Weighted clusters for the spin-1/2 Heisenberg model on the Shastry–Sutherland lattice with the diagonals of its squares, J = (1, 1, 1)

Spins 1/2 sit on the infinite Shastry–Sutherland lattice with the diagonals of its squares. Its 2D cell has four sites (A1 to A4), and A3(0,−1) is A3 shifted by (0,−1) cells. Each cell's 14 bonds form three symmetry classes:
class 1, J₁ = 1: A1–A3, A1–A3(0,−1), A1–A4, A1–A4(−1,0), A2–A3, A2–A3(1,0), A2–A4, A2–A4(0,1) (making a connected net)
class 2, J₂ = 1: A1–A2(−1,0), A3–A4(0,1) (making dimers)
class 3, J₃ = 1: A1–A2, A1–A2(−1,−1), A3–A4, A3–A4(−1,1) (diagonals, making chains)
H = Σ J Sᵢ·Sⱼ counts each bond once, with ħ = 1. Bound the ground-state energy per site, e.

Bounds are rounded outwards (lower ones down, upper ones up). Unless stated otherwise, gaps and percentages come from the printed numbers.

Let c₁, c₂, c₃ be the means of ⟨S·S⟩ over each class. Then e = 2c₁ + 0.5 c₂ + c₃. Adding angular momenta shows c₂ + 2c₃ ≥ −5/4 on a three-arm star (A1, A2, A2(−1,0), A2(−1,−1)), 2c₁ + c₂ ≥ −3/4 on a triangle (A1, A3, A2(−1,0)) and 2c₁ + c₃ ≥ −3/4 on a triangle (A1, A2, A4). Multiplying by 1/6, 1/3 and 2/3 and summing gives e ≥ −0.9584.

Any state bounds e from above. These repeat a unit along the given cell vectors, perhaps with commuting or disjoint gates on top, so that interval arithmetic can evaluate them on the infinite lattice.
optimized unit | repeated by | e ≤
four unentangled spins | (1,0) (0,1) | −0.375 + 10⁻⁶
four spins with 14 commuting gates exp(−iθSᶻSᶻ), one a bond, in local axes | (1,0) (0,1) | −0.5395
one 16-site cluster | (2,−2) (1,1) | −0.5225
one 16-site cluster joined by three 4-site gates | (2,0) (0,2) | −0.5620

For Anderson's cluster bound, spread one cell's total couplings, 8 for c₁, 2 for c₂ and 4 for c₃, over the matching terms in a cluster, to make an operator W. Averaged over its symmetry copies, ⟨W⟩ = 4e in the ground state, so e ≥ λ/4 for its lowest eigenvalue λ. The weights can be tuned, and other terms added with weights that cancel over equivalent places, since neither changes that average. These are six of 48 clusters tried with tuned weights, each the best trade-off of bound and simplicity in its size range, except IV, picked as a weaker contrast:
I, A1 with five of its seven neighbours: A1, A2(−1,0), A3, A4(−1,0), A2, A2(−1,−1)
II, A1 with its seven neighbours: A1, A2(−1,0), A3, A4(−1,0), A4, A3(0,−1), A2, A2(−1,−1)
III, a tetrahedron with seven of its twelve neighbours: A1, A2, A3, A4, A1(1,0), A4(0,1), A3(1,0), A1(1,1), A3(0,−1), A2(0,−1), A3(1,−1)
IV, a class-2 bond with its ten neighbours: A1, A2(−1,0), A3, A4(−1,0), A4, A3(−1,0), A3(0,−1), A4(−1,1), A2, A1(−1,0), A1(0,1), A2(−1,−1)
V, A1 with its seven neighbours and five further sites: A1, A2(−1,0), A4, A3(0,−1), A2(0,−1), A3, A4(−1,0), A2, A2(−1,−1), A1(1,0), A1(0,−1), A4(0,−1), A3(1,−1)
VI, a class-2 bond with its ten neighbours and four further sites: A1, A2(−1,0), A3, A4(−1,0), A4, A3(−1,0), A3(0,−1), A4(−1,1), A2(0,−1), A1(−1,1), A4(0,1), A3(−1,−1), A2, A1(−1,0), A1(0,1), A2(−1,−1)

The table has certified lower bounds on e, with the number of free weights in brackets. The gap is from a row's best bound to the best trial state's energy, relative to that energy's magnitude, 0.5620.
cluster | sites | bonds by class | equal weights | tuned weights | added pair terms | added four-site terms | gap | seconds
I | 6 | 6+1+2 | −1.0922 | −0.7984 (2) | none free | none free | 42% | <0.1
II | 8 | 10+2+4 | −0.8113 | −0.6732 (6) | −0.6655 (8) | −0.6586 (21) | 17% | 0.2
III | 11 | 15+3+6 | −0.7708 | −0.6600 (21) | −0.6471 (41) | not run | 15% | 2
IV | 12 | 16+3+8 | −0.7318 | −0.6698 (5) | −0.6529 (10) | −0.6392 (65) | 14% | 4
V | 13 | 18+4+8 | −0.7357 | −0.6556 (13) | −0.6395 (29) | not run | 14% | 3
VI | 16 | 24+5+8 | −0.7659 | −0.6512 (8) | −0.6373 (20) | not run | 13% | 29
On VI, tuned weights close 56% of the gap from −0.7659 and added pair terms 6.8%.

Number the sites of V from 1 to 13. Each row's terms share its weight evenly.
for | terms | equal weight | mean in a ground state of that W | tuned weight
c₁ | 1–3, 1–4 | 8/9 | −0.130 | 2.05
c₁ | 1–6, 1–7 | 8/9 | 0.143 | 1.65
c₁ | 2–6, 2–7 | 8/9 | −0.347 | 0.38
c₁ | 3–5, 4–5 | 8/9 | 0.084 | 0.88
c₁ | 3–8, 4–9 | 8/9 | 0.058 | 1.16
c₁ | 3–10, 4–11 | 8/9 | −0.135 | 0.67
c₁ | 5–12, 5–13 | 8/9 | −0.209 | 0.28
c₁ | 6–8, 7–9 | 8/9 | −0.245 | 0.65
c₁ | 10–13, 11–12 | 8/9 | 0.063 | 0.28
c₂ | 1–2 | 0.5 | −0.372 | 0.76
c₂ | 3–4 | 0.5 | −0.128 | 0.96
c₂ | 8–10, 9–11 | 1 | −0.487 | 0.28
c₃ | 1–8, 1–9 | 1 | −0.350 | 1.75
c₃ | 3–6, 4–7 | 1 | −0.342 | 1.11
c₃ | 3–13, 4–12 | 1 | −0.506 | 0.92
c₃ | 5–10, 5–11 | 1 | −0.370 | 0.22
Equal weights let c₁ be −0.347 on 2–6 but 0.143 on the equivalent 1–6. Tuning gives these two terms the weights 0.19 and 0.83, and both means become −0.053 in a mixture of the tuned W's lowest states. For total Sᶻ = 1/2, 3/2, 5/2, 7/2, 9/2, W's lowest levels are −2.6221, −2.5800, −2.4668, −2.3011, −1.8050, and no other sector goes below the least of them. With these rounded weights, interval Cholesky factorization proves W ≥ −2.6222, so e ≥ −0.6556.

That optimum still tells apart operators that the lattice makes equivalent. Added terms equalize the sets (a), (b) and (c) in turn, each the best of up to four tried, using nine of the 16 further free weights.
set | added terms | mean just before its turn | weight
(a) | S·S on 1–10, 1–11 | 0.178 | 0.075
(a) | S·S on 2–8, 2–9 | 0.230 | 0.4
(a) | S·S on 3–7, 4–6 | 0.204 | −0.36
(a) | S·S on 3–12, 4–13 | 0.218 | −0.245
(a) | S·S on 5–8, 5–9 | 0.180 | 0.13
(b) | S·S on 1–5 | −0.144 | 0.36
(b) | S·S on 6–7 | −0.243 | −0.166
(b) | S·S on 12–13 | −0.248 | −0.194
(c) | S·S on 1–12, 1–13 | 0.063 | 0.369
(c) | S·S on 5–6, 5–7 | 0.064 | 0.142
(c) | S·S on 6–9, 7–8 | 0.003 | −0.179
(c) | S·S on 10–12, 11–13 | −0.035 | −0.332
The 16 earlier weights are now 2.225, 1.272, 0.275, 1.256, 1.196, 0.821, 0.174, 0.583, 0.198, 0.659, 1.165, 0.176, 1.421, 1.297, 1.118, 0.164. With this rounding, W ≥ −2.5627, so e ≥ −0.6407, a gain of 0.0149. With unrounded weights, the three steps bring 38%, 17% and 45% of the gain. The table's −0.6395 comes from a separate certificate, with all 29 free weights tuned to seven decimals.

The best lower bound is the table's entry for VI with added pair terms, whose certificate isn't printed. So −0.6373 ≤ e ≤ −0.5620, which is 0.1870 to 0.2623 below the unentangled state's −0.375. Diagonalizing 20 sites with periods (2,−1) (1,2) gives an uncertified −0.6161.
uncertified mean | optimum of cluster VI | best trial state | difference × coefficient in e
c₁ | −0.0532 | −0.0515 | 0.0034
c₂ | −0.3543 | −0.3119 | 0.0212
c₃ | −0.3536 | −0.3031 | 0.0505
The last column adds up to 0.0751, which differs from cluster VI's gap of 0.0753 owing to rounding.

Retuning cluster V, without added terms, at other values of J₂ gives these bounds, beside its uncertified means:
J₂ | e ≥ | c₁ | c₂ | c₃
0.25 | −0.5646 | −0.14 | −0.08 | −0.27
0.5 | −0.5825 | −0.10 | −0.20 | −0.34
0.75 | −0.6137 | −0.07 | −0.30 | −0.37
1.25 | −0.7057 | −0.04 | −0.43 | −0.35
1.5 | −0.7630 | −0.04 | −0.48 | −0.33
2 | −0.8955 | −0.03 | −0.57 | −0.27
Used as a trial state at another J₂, the original ground state has energy e + (0.5 c₂)(J₂ − 1), which can't be below that row's bound. Since e ≤ −0.5620, J₂ = 2 gives c₂ ≥ (−0.8955 + 0.5620)/0.5 ≥ −0.667 and J₂ = 0.25 gives c₂ ≤ (−0.5646 + 0.5620)/(−0.375) ≤ 0.007.